Squares of differential operators for a quartic dispersion

(a) On the line, with p = −i d/dx, let H = p⁴ + (1/2)px²p − p² + 2x². Enclose E₀, the infimum of ⟨H⟩.
(b) As in (a), with H = p⁴ + (1/2)px²p − 3p² + 2x².
(c) As in (a), with H = p⁴ + (1/2)px²p − 6p² + 2x².

Bounds are rounded outwards (lower ones down, upper ones up). Gaps and percentages come from the rounded numbers as printed.

(a) H is real, so take ψ real. Products are reduced by parts: ∫fψψ′ = −½∫f′ψ², ∫fψ′ψ″ = −½∫f′ψ′² and ∫fψψ″ = ∫(½f″ψ² − fψ′²).

The squares
  ‖ψ″ + (3/4)ψ‖² = ⟨p⁴ − (3/2)p² + 9/16⟩
  (1/2)‖xψ′‖² = ⟨(1/2)px²p⟩
  (1/2)‖ψ′ + 2xψ‖² = ⟨(1/2)p² + 2x² − 1⟩
add up to ⟨H − 7/16⟩, so E₀ ≥ 7/16 > 0.437.

Mixing xψ′ into the squares does better:
  ‖ψ″ + (7/10)xψ′ + (14/15)ψ‖² = ⟨p⁴ + (49/100)px²p − (77/30)p² + 49/225⟩
  (1/100)‖xψ′ + (4/3)ψ‖² = ⟨(1/100)px²p + 1/225⟩
  (47/30)‖ψ′ + (53/47)xψ‖² = ⟨(47/30)p² + (2809/1410)x² − 53/30⟩
  (11/1410)‖xψ‖² = ⟨(11/1410)x²⟩
These add up to ⟨H − 139/90⟩, so E₀ ≥ 139/90 > 1.544.

The state e^(−x²/2) has ⟨p⁴⟩ = 3/4, ⟨px²p⟩ = 3/4, ⟨p²⟩ = 1/2 and ⟨x²⟩ = 1/2, so E₀ ≤ 3/4 + 3/8 − 1/2 + 1 = 13/8 = 1.625.

So 1.544 ≤ E₀ ≤ 1.625, a gap of 5.0% of the height above the least value of H's Weyl symbol (1.61). Numerically (uncertified) E₀ ≈ 1.6122. On the same scale the lower bounds 0.437 and 1.544 miss it by 73% and 4.2%, and the upper by 0.80%.

(b) The squares
  ‖ψ″ + (8/5)ψ‖² = ⟨p⁴ − (16/5)p² + 64/25⟩
  (1/2)‖xψ′‖² = ⟨(1/2)px²p⟩
  (1/5)‖ψ′ + 3xψ‖² = ⟨(1/5)p² + (9/5)x² − 3/5⟩
  (1/5)‖xψ‖² = ⟨(1/5)x²⟩
add up to ⟨H + 49/25⟩, so E₀ ≥ −49/25 = −1.96.

Mixing xψ′ into the squares does better:
  ‖ψ″ + (7/10)xψ′ + (7/5)ψ‖² = ⟨p⁴ + (49/100)px²p − (7/2)p² + 49/50⟩
  (1/100)‖xψ′ + 2ψ‖² = ⟨(1/100)px²p + 1/50⟩
  (1/2)‖ψ′ + 2xψ‖² = ⟨(1/2)p² + 2x² − 1⟩
These add up to ⟨H⟩, so E₀ ≥ 0.

The state e^(−3x²/4) has ⟨p⁴⟩ = 27/16, ⟨px²p⟩ = 3/4, ⟨p²⟩ = 3/4 and ⟨x²⟩ = 1/3, so E₀ ≤ 27/16 + 3/8 − 9/4 + 2/3 = 23/48 < 0.4792.

The state (1 − x²/4)e^(−3x²/8) has ⟨p⁴⟩ = 91/64, ⟨px²p⟩ = 35/36, ⟨p²⟩ = 55/72 and ⟨x²⟩ = 10/27, so E₀ ≤ 91/64 + 35/72 − 55/24 + 20/27 = 617/1728 < 0.3571.

So 0.0000 ≤ E₀ ≤ 0.3571, a gap of 15% of the height above the least value of H's Weyl symbol (2.35). Numerically (uncertified) E₀ ≈ 0.35030. On the same scale the lower bounds −1.9600 and 0.0000 miss it by 98% and 15%, and the upper bounds 0.4792 and 0.3571 by 5.5% and 0.29%.

(c) The squares
  ‖ψ″ + (49/16)ψ‖² = ⟨p⁴ − (49/8)p² + 2401/256⟩
  (1/2)‖xψ′‖² = ⟨(1/2)px²p⟩
  (1/8)‖ψ′ + (7/2)xψ‖² = ⟨(1/8)p² + (49/32)x² − 7/16⟩
  (15/32)‖xψ‖² = ⟨(15/32)x²⟩
add up to ⟨H + 2289/256⟩, so E₀ ≥ −2289/256 > −8.95.

Mixing xψ′ into the squares does better:
  ‖ψ″ + (7/10)xψ′ + (27/10)ψ‖² = ⟨p⁴ + (49/100)px²p − (61/10)p² + 27/5⟩
  (1/100)‖xψ′ + ψ‖² = ⟨(1/100)px²p⟩
  (1/10)‖ψ′ + 4xψ‖² = ⟨(1/10)p² + (8/5)x² − 2/5⟩
  (2/5)‖xψ‖² = ⟨(2/5)x²⟩
These add up to ⟨H + 5⟩, so E₀ ≥ −5.

The state e^(−x²) has ⟨p⁴⟩ = 3, ⟨px²p⟩ = 3/4, ⟨p²⟩ = 1 and ⟨x²⟩ = 1/4, so E₀ ≤ 3 + 3/8 − 6 + 1/2 = −17/8 < −2.12.

The state (1 − 2x²/3)e^(−x²/2) has ⟨p⁴⟩ = 23/4, ⟨px²p⟩ = 7/4, ⟨p²⟩ = 11/6 and ⟨x²⟩ = 1/2, so E₀ ≤ 23/4 + 7/8 − 11 + 1 = −27/8 < −3.37.

So −5.00 ≤ E₀ ≤ −3.37, a gap of 31% of the height above the least value of H's Weyl symbol (5.31). Numerically (uncertified) E₀ ≈ −3.444. On the same scale the lower bounds −8.95 and −5.00 miss it by 104% and 29%, and the upper bounds −2.12 and −3.37 by 25% and 1.4%.